Rotating before bounding: eight Majorana fermions with six couplings

The γᵢ are Hermitian, with γᵢγⱼ + γⱼγᵢ = 2δᵢⱼ, and act on 16 states, of both fermion parities. A string is a Hermitian product such as iγ₁γ₂, and squares to 1. Enclose the lowest eigenvalue E₀ of
  (a) H = −iγ₁γ₆ + iγ₂γ₄ + iγ₃γ₄ − iγ₃γ₅ + γ₃γ₄γ₅γ₈ − γ₅γ₆γ₇γ₈
  (b) H = −3iγ₁γ₆ + 2iγ₂γ₄ + 2iγ₃γ₄ + iγ₃γ₅ − γ₃γ₄γ₅γ₈ − 2γ₅γ₆γ₇γ₈

Bounds, including intermediate ones, are rounded outwards (lower ones down, upper ones up). Percentages come from the rounded numbers as printed.

(a) A sum Σ aP of mutually anticommuting strings squares to Σ a², so it is at least −√(Σ a²). Splitting the terms into such groups,
  iγ₂γ₄ + γ₃γ₄γ₅γ₈ ≥ −√(1 + 1) = −√2
  iγ₃γ₄ − iγ₃γ₅ ≥ −√(1 + 1) = −√2
  −iγ₁γ₆ − γ₅γ₆γ₇γ₈ ≥ −√(1 + 1) = −√2
and E₀ ≥ −3√2 ≥ −4.2427.

A unitary U = exp(iθG/2) keeps the spectrum but changes this bound, so G and θ can be chosen to improve it. A string P that anticommutes with G becomes U†PU = cP + i·sPG, where c = cos θ and s = sin θ. G = iγ₂γ₃ with c = 0.6, s = −0.8 sends
  iγ₂γ₄ → (3i/5)γ₂γ₄ + (4i/5)γ₃γ₄, iγ₃γ₄ → (3i/5)γ₃γ₄ − (4i/5)γ₂γ₄, −iγ₃γ₅ → −(3i/5)γ₃γ₅ + (4i/5)γ₂γ₅, γ₃γ₄γ₅γ₈ → 0.6γ₃γ₄γ₅γ₈ − 0.8γ₂γ₄γ₅γ₈
and gives H′ = −iγ₁γ₆ − (i/5)γ₂γ₄ + (7i/5)γ₃γ₄ − (3i/5)γ₃γ₅ + (4i/5)γ₂γ₅ + 0.6γ₃γ₄γ₅γ₈ − 0.8γ₂γ₄γ₅γ₈ − γ₅γ₆γ₇γ₈.
G = γ₂γ₆γ₇γ₈ with c = 0.6, s = 0.8 sends
  −iγ₁γ₆ → −(3i/5)γ₁γ₆ − 0.8γ₁γ₂γ₇γ₈, −(i/5)γ₂γ₄ → −(3i/25)γ₂γ₄ − 0.16γ₄γ₆γ₇γ₈, (4i/5)γ₂γ₅ → (12i/25)γ₂γ₅ + 0.64γ₅γ₆γ₇γ₈, 0.6γ₃γ₄γ₅γ₈ → 0.36γ₃γ₄γ₅γ₈ + (12i/25)γ₂γ₃γ₄γ₅γ₆γ₇, −γ₅γ₆γ₇γ₈ → −0.6γ₅γ₆γ₇γ₈ + (4i/5)γ₂γ₅
and gives H″ = −(3i/5)γ₁γ₆ − 0.8γ₁γ₂γ₇γ₈ − (3i/25)γ₂γ₄ − 0.16γ₄γ₆γ₇γ₈ + (7i/5)γ₃γ₄ − (3i/5)γ₃γ₅ + (32i/25)γ₂γ₅ + 0.04γ₅γ₆γ₇γ₈ + 0.36γ₃γ₄γ₅γ₈ + (12i/25)γ₂γ₃γ₄γ₅γ₆γ₇ − 0.8γ₂γ₄γ₅γ₈.

Grouping again,
  −(3i/25)γ₂γ₄ + (32i/25)γ₂γ₅ + 0.36γ₃γ₄γ₅γ₈ − 0.8γ₁γ₂γ₇γ₈ ≥ −1.557
  (7i/5)γ₃γ₄ − (3i/5)γ₃γ₅ − 0.8γ₂γ₄γ₅γ₈ ≥ −1.721
  −(3i/5)γ₁γ₆ + (12i/25)γ₂γ₃γ₄γ₅γ₆γ₇ − 0.16γ₄γ₆γ₇γ₈ + 0.04γ₅γ₆γ₇γ₈ ≥ −0.786
so E₀ ≥ −4.064.

For an upper bound, use the original H and start from the uniform mixture with iγ₂γ₄ = −1, iγ₃γ₅ = iγ₁γ₆ = 1. Apply U in turn for
  G = γ₂γ₃γ₅γ₈, c₁ = 21/29, s₁ = 20/29
  G = iγ₄γ₅, c₂ = 15/17, s₂ = 8/17
  G = γ₁γ₅γ₇γ₈, c₃ = 15/17, s₃ = 8/17
Only products of the fixed strings have nonzero means in the starting state, so ⟨iγ₁γ₆⟩ = c₃ = 15/17, ⟨iγ₂γ₄⟩ = −c₁c₂ = −315/493, ⟨iγ₃γ₄⟩ = −s₂ = −8/17, ⟨iγ₃γ₅⟩ = c₂c₃ = 225/289, ⟨γ₃γ₄γ₅γ₈⟩ = −s₁ = −20/29, ⟨γ₅γ₆γ₇γ₈⟩ = s₃ = 8/17. This gives ⟨H⟩ = −15/17 − 315/493 − 8/17 − 225/289 − 20/29 − 8/17 ≤ −3.9306.

Hence −4.064 ≤ E₀ ≤ −3.9306, a gap of 3.4% of the trial energy's depth below the spectrum's mean (at 0). Numerically (uncertified) E₀ ≈ −4.0273, so the upper bound has 72% of the slack.

(b) Grouping the terms,
  2iγ₂γ₄ + 2iγ₃γ₄ ≥ −√(4 + 4) = −2√2
  −3iγ₁γ₆ − 2γ₅γ₆γ₇γ₈ ≥ −√(9 + 4) = −√13
  iγ₃γ₅ − γ₃γ₄γ₅γ₈ ≥ −2 (term by term)
and E₀ ≥ −2 − 2√2 − √13 ≥ −8.4340.

G = iγ₂γ₃ with c = 0.6, s = −0.8 sends
  2iγ₂γ₄ → (6i/5)γ₂γ₄ + (8i/5)γ₃γ₄, 2iγ₃γ₄ → (6i/5)γ₃γ₄ − (8i/5)γ₂γ₄, iγ₃γ₅ → (3i/5)γ₃γ₅ − (4i/5)γ₂γ₅, −γ₃γ₄γ₅γ₈ → −0.6γ₃γ₄γ₅γ₈ + 0.8γ₂γ₄γ₅γ₈
and gives H′ = −3iγ₁γ₆ − (2i/5)γ₂γ₄ + (14i/5)γ₃γ₄ + (3i/5)γ₃γ₅ − (4i/5)γ₂γ₅ − 0.6γ₃γ₄γ₅γ₈ + 0.8γ₂γ₄γ₅γ₈ − 2γ₅γ₆γ₇γ₈.

Grouping again,
  −(2i/5)γ₂γ₄ − (4i/5)γ₂γ₅ − 0.6γ₃γ₄γ₅γ₈ ≥ −1.078
  (14i/5)γ₃γ₄ + (3i/5)γ₃γ₅ + 0.8γ₂γ₄γ₅γ₈ ≥ −2.974
  −3iγ₁γ₆ − 2γ₅γ₆γ₇γ₈ ≥ −3.606
so E₀ ≥ −7.658.

For an upper bound, use the original H and start from the uniform mixture with iγ₃γ₄ = iγ₆γ₇ = −1, iγ₅γ₈ = 1. Apply U in turn for
  G = γ₁γ₅γ₇γ₈, c₁ = 3/5, s₁ = −4/5
  G = iγ₂γ₃, c₂ = 4/5, s₂ = −3/5
  G = iγ₄γ₅, c₃ = 40/41, s₃ = 9/41
Then ⟨iγ₁γ₆⟩ = −s₁ = 4/5, ⟨iγ₂γ₄⟩ = s₂c₃ = −24/41, ⟨iγ₃γ₄⟩ = −c₂c₃ = −32/41, ⟨iγ₃γ₅⟩ = −c₂s₃ = −36/205, ⟨γ₃γ₄γ₅γ₈⟩ = c₂ = 4/5, ⟨γ₅γ₆γ₇γ₈⟩ = c₁c₃ = 24/41. This gives ⟨H⟩ = −3·(4/5) + 2·(−24/41) + 2·(−32/41) − 36/205 − 4/5 − 2·(24/41) = −1492/205 ≤ −7.2780.

Hence −7.658 ≤ E₀ ≤ −7.2780, a gap of 5.2% of the trial energy's depth below the spectrum's mean (at 0). Numerically E₀ ≈ −7.5274, so the upper bound has 66% of the slack.